Finite-size gap criteria for a 4-state chain with a matrix-product ground state

On an infinite chain with the states |0⟩, |1⟩, |2⟩, |3⟩, Ω has amplitudes ⋯A(s₁)A(s₂)⋯, where
A(0) = [[0,1], [0,2]]
A(1) = [[2,0], [−2,2]]
A(2) = [[1,0], [0,−1]]
A(3) = [[2,1], [2,0]]
In H = Σhᵢ, each h projects 2 adjacent sites on the kernel of their density matrix in Ω. Bound the bulk gap Δ.

All bounds are rounded outwards (lower ones down, upper ones up). The percentage width comes from the printed bounds, as does the percentage after “at least”, which is rounded down.

The entries of A(s₁)A(s₂) give the 2-site states that occur in Ω:
(1,1): −2|01⟩ + 2|03⟩ + 4|11⟩ + 2|12⟩ + 4|13⟩ + 2|21⟩ + |22⟩ + 2|23⟩ + 2|31⟩ + 2|32⟩ + 6|33⟩
(1,2): 2|00⟩ + 2|01⟩ − |02⟩ + 2|10⟩ + 2|13⟩ + |20⟩ + |23⟩ + 4|30⟩ + 2|31⟩ − |32⟩ + 2|33⟩
(2,1): −4|01⟩ + 4|03⟩ − 8|11⟩ − 2|12⟩ + 2|21⟩ − 2|23⟩ + 4|31⟩ + 2|32⟩ + 4|33⟩
(2,2): 4|00⟩ + 4|01⟩ − 2|02⟩ + 2|10⟩ + 4|11⟩ − 2|12⟩ − 2|13⟩ − 2|20⟩ − 2|21⟩ + |22⟩ + 2|30⟩ + 2|33⟩
They span 4 of 16 dimensions. Products of length 1 span all 2×2 matrices and 2 sites have exactly 4 zero-energy states. So on any longer stretch those differ only by their end indices, and Ω is the infinite chain's only one. The range of h is the orthogonal complement, spanned by these vectors:
|00⟩ − |01⟩ − |03⟩
|02⟩ − |12⟩ + |23⟩
|20⟩ − |21⟩ + |32⟩
|00⟩ + |02⟩ + |12⟩ − |23⟩
|02⟩ − |03⟩ − |20⟩ + |31⟩
|02⟩ − |10⟩ − |20⟩ + |30⟩
|10⟩ + |12⟩ − |13⟩ + |21⟩
|02⟩ − |03⟩ − |13⟩ + |20⟩ + |33⟩
|01⟩ − |02⟩ − |10⟩ + |20⟩ − |30⟩ + |31⟩
|00⟩ + |01⟩ − |11⟩ + |13⟩ + |23⟩ − |30⟩ − |31⟩ + |32⟩
|01⟩ − |03⟩ + 2|21⟩ − |23⟩ + |32⟩
|02⟩ − |03⟩ + |10⟩ + |21⟩ + 2|22⟩ − |23⟩

H² is H plus anticommutators, and only those of overlapping terms can be negative. Projectors obey {h₁,h₂} ≥ −c(h₁ + h₂), where c² is the largest eigenvalue x < 1 of h₁h₂. Its distinct blocks with such an x above 0:
On the 64 states connected to |000⟩ h₁ and h₂ have ranks 48 and 48; x = 0.362
So c ≤ 0.602: H² ≥ (1 − 2c)H has coefficient −0.204 and fails.

Finite-size criteria. Let εₘ be the least nonzero level of m consecutive terms. Here ε₄ ≥ 0.2133, so for weights wⱼ the translates of (Σwⱼhⱼ)² sum to at least ε₄(Σwⱼ)²H/4, by Cauchy–Schwarz. That sum counts the products of terms n apart with weight qₙ = Σwⱼwⱼ₊ₙ. Compared with q₁H², it lacks only products of commuting terms, which are ≥ 0, and h² = h bounds its excess.
Knabe's flat weights: w = (1, 1, 1, 1), q = (4, 3, 2, 1), so 3H² + H ≥ (4²/4)·0.2133H, which is empty unless ε₄ > 1/4.
Gosset and Mozgunov's j(m + 1 − j): w = (2, 3, 3, 2), q = (26, 21, 12, 4), so 21H² + 5H ≥ (10²/4)·0.2133H, and Δ ≥ 0.0158.

The transfer map E(X) = ΣA(s)XA(s)ᵀ is [[9,2,2,2], [0,3,2,2], [0,2,3,2], [8,−4,−4,9]] on X₁₁,X₁₂,X₂₁,X₂₂. From (x − 1)(x − 13)(x² − 10x + 41) = 0 its top eigenvalue is λ = 13, with left eigenvector L = diag(2, 1) and right R = [[3,1], [1,4]]. The next in modulus is 6.40e^(±0.21πi), so the correlation length is 1.41.

One site has density matrix [[12,8,−3,8], [8,22,3,10], [−3,3,5,6], [8,10,6,26]]/65. A single mode Σₓe^(ikx)(Oₓ − ⟨O⟩)Ω is orthogonal to Ω, so Δ is at most its energy f/S, where f and S are the Fourier sums over all x of ⟨O₀†HOₓ⟩ and of the connected Cₓ = ⟨O₀†Oₓ⟩. Cₓ and S come from unrounded values. The 9 best distinct bounds from the |s⟩⟨t|, with k the best multiple of π/2 or π/3 for each O:
O | ⟨O⟩ | C₀, C₁, C₂ | f | k | S | Δ ≤
|0⟩⟨0| | 12/65 | 636/4225, 96/4225, −0.00350 | 0.1831 − 0.001610 cos k | π/3 | 0.1952 | 0.934
|0⟩⟨3| | 8/65 | 0.385, −4/4225, 68/54925 | 0.514 − 0.0525 cos k | 0 | 0.369 | 1.26
|1⟩⟨1| | 22/65 | 946/4225, 236/4225, 0.0107 | 0.2450 − 0.006457 cos k | 0 | 0.3236 | 0.738
|1⟩⟨2| | 3/65 | 316/4225, 61/4225, −47/54925 | 0.0705 + 0.00325 cos k | π/3 | 0.0998 | 0.723
|1⟩⟨3| | 2/13 | 318/845, 28/845, 36/10985 | 0.492 − 0.0263 cos k | 0 | 357/845 | 1.11
|3⟩⟨0| | 8/65 | 716/4225, −4/4225, 68/54925 | 0.192 − 0.0244 cos k | π/3 | 0.174 | 1.04
|3⟩⟨1| | 2/13 | 266/845, 28/845, 36/10985 | 0.401 + 0.00253 cos k | 0 | 61/169 | 1.12
|3⟩⟨2| | 6/65 | 289/4225, −2/325, 62/54925 | 0.0817 − 0.0187 cos k | 0 | 0.0549 | 1.15
|3⟩⟨3| | 2/5 | 6/25, 264/4225, 0.0304 | 0.2728 + 0.01236 cos k | 0 | 698/1625 | 0.664
Optimizing a plane wave of one tensor B that replaces the A's on 1, 2, 3, 4 sites (12, 48, 192, 768 parameters, 3 s) gives Δ ≤ 0.169, 0.165, 0.164, 0.164 at k = 5π/24.

The lower bounds from each length follow, except Knabe's, which is never positive. A semidefinite program also finds a γ for which H² − γH splits into positive m-term pieces and positive distant products, so Δ ≥ γ.
m | largest matrix | εₘ ≥ | Gosset–Mozgunov | unknowns in the program | γ | seconds
2 | 64 | 0.3984 | none | 78 | 0.0105 | 0.05
3 | 256 | 0.2630 | none | 1830 | 0.125 | 3
4 | 1024 | 0.2133 | 0.0158 | – | not run | 0.9

So 0.125 ≤ Δ ≤ 0.164, a width of 24% of the upper bound. The level ε₄ exceeds Δ by at least 30%.

Multiplying A(3) by t and rebuilding h gives these brackets, from γ on 3 terms and B on 3 sites:
t | correlation length | Δ
1/3 | 1.94 | 0.0444 to 0.0778
1/2 | 1.95 | 0.0668 to 0.0991
1 | 1.41 | 0.125 to 0.164
2 | 0.721 | 0.146 to 0.284
3 | 0.645 | 0.0594 to 0.204